The vertical singlet–triplet gap of 2-phenylpyridine, by partitioning

2-Phenylpyridine, C₁₁H₉N, has the SMILES c1ccc(-c2ccccn2)cc1, whose order numbers its heavy atoms. It is held planar, with these (y, z) in Å: C1 (−0.12, 3.50), C2 (−1.31, 2.76), C3 (−1.27, 1.37), C4 (−0.04, 0.68), C5 (−0.04, −0.81), C6 (1.15, −1.57), C7 (1.07, −2.96), C8 (−0.18, −3.57), C9 (−1.31, −2.74), N10 (−1.25, −1.41), C11 (1.14, 1.44), C12 (1.10, 2.83). Hydrogens lie on the outer bisectors, with C–H = 1.09 Å. Ĥ is the Coulomb Hamiltonian of 8 of its 12 valence π electrons (74 electrons in all are frozen) in 8 orbitals: π₃² π₄² π₅² π₆² of Hartree–Fock (RHF) in 6-31G, and the lowest 4 of the 6 virtual π combinations closest to the STO-3G space. Its rounded integrals define a finite-basis problem, not the continuum one. Energies are in mEh, with totals counted from E(RHF) = −476.065 Eh. The Fock levels are π₃ −391 (27% on C7), π₄ −374 (25% on C6), π₅ −333 (27% on C2), π₆ −299 (18% each on C1 and C4), π₇ 162 (20% on C5), π₈ 206 (31% on C9), π₉ 241 and π₁₀ 276 (21% on C1). Percentages are uncertified weights of orbitals on atoms and, below, of vectors in excitations i → a of the RHF determinant (only the largest are listed). The active orbitals are then relaxed to minimize the mean energy of the two states below (CASSCF), and keep their names.

Bound G = E(triplet) − E(singlet) between the lowest states of each spin in these orbitals (labels in Cs), from growing sets of perturbatively selected configurations. Bounds are rounded outwards. Widths are taken from the printed bounds; other table entries, intermediate steps and diagnostics use unrounded values.

As an exception, the bounds on G come from the printed bounds on the two energies. The Ritz bound U is rounded up.

Each set starts from the heaviest configuration in its spin's lowest state, as found by an untimed diagonalization. The kept configurations give a Ritz bound U, with residual r. Replacing Ĥ's block among the others by anything smaller gives a lower bound, as a small Schur complement. Two choices are a flat floor q, and a scaled diagonal U + κ(D − U), with D each configuration's mean energy. The best q and κ are found from that whole block, and proved by Cholesky factorizations. For small r, the scaled bound is usually about U − e₂/κ, where e₂ = Σr²/(D − U) is the second-order correction.

The singlet (1764 ¹A′ states) starts from RHF's occupations. Its largest second-order terms are 10.7 (π₅² → π₉²), 5.96 (π₃ π₄ → π₇ π₈) and 5.92 (π₅ π₆ → π₉ π₁₀). With a residual norm of 231.41 and q = 174, the flat bound is 87.44 − √(86.56² + 231.41²) ≈ −159.7.
kept | ms | U | ‖r‖ | q | flat bound | e₂ | κ | scaled bound | state that limits κ
1 | 18000 | 0.9 | 231 | 174 | −159.7 | 82.9 | 0.38 | −137.9 | 17% π₆² → π₇²
6 | 41000 | −19.2 | 200 | 174 | −145.5 | 57.2 | 0.41 | −122.2 | 17% π₆² → π₇²
29 | 25000 | −57.3 | 132 | 175 | −122.3 | 19.3 | 0.47 | −96.6 | 23% π₅ → π₇
108 | 26000 | −74.4 | 79.7 | 178 | −104.9 | 5.16 | 0.50 | −85.9 | 28% π₅ → π₇
312 | 3600 | −79.1 | 38.9 | 186 | −86.1 | 1.09 | 0.53 | −81.4 | 25% π₅ → π₇
795 | 3800 | −80.30 | 12.9 | 321 | −80.83 | 0.107 | 0.62 | −80.50 | 16% π₅ → π₁₀
With 312 kept, the scaled bound is 0.98 under the uncertified −80.424, and the flat one 5.7. Plain U − e₂ is no bound: with 6 kept it gives −76.4, above that −80.424.

The triplet (2352 ³A′ states) starts from π₆ → π₇. Left outside is a state that is 29% π₅ → π₉, too low for a useful κ. With a residual norm of 201.17 and q = 110, the flat bound is 141.88 − √(31.88² + 201.17²) ≈ −61.9.
kept | ms | U | ‖r‖ | q | flat bound | e₂ | κ | scaled bound | state that limits κ
1 | 35000 | 173.8 | 201 | 110 | −61.9 | – | – | – | 29% π₅ → π₉
7 | 33000 | 138.1 | 194 | 140 | −58.5 | 58.3 | 0.01 | −55.9 | 50% π₅ → π₇
40 | 28000 | 107.1 | 148 | 141 | −52.2 | 30.1 | 0.16 | −11.3 | 49% π₅ → π₇
131 | 44000 | 85.7 | 101 | 264 | 20.3 | 11.3 | 0.41 | 52.8 | 12% π₅ π₆ → π₇²
399 | 24000 | 75.0 | 59.2 | 271 | 7.4 | 3.10 | 0.44 | 66.7 | 14% π₅ π₆ → π₇²
1058 | 25000 | 71.65 | 21.6 | 381 | 69.78 | 0.340 | 0.58 | 71.00 | 25% π₆² → π₇ π₉
With 399 kept, the scaled bound is 4.6 under the uncertified 71.268, and the flat one 64. Plain U − e₂ is no bound: with 7 kept it gives 79.8, above that 71.268. Ignoring the signs outside the kept 399, as Gershgorin's discs do, would cut κ from 0.44 to −0.86.

Row by row, with the better lower bound, G lies in [−62.8, 311.7], [−36.7, 260.3], [46.0, 203.7], [127.2, 171.6], [145.8, 156.4] and [151.30, 152.15]. The last is [4.117, 4.141] eV, with a width of 0.56% of the uncertified |G| = 151.7 mEh. In this space the singlet is lower, as row 3 is the first to show.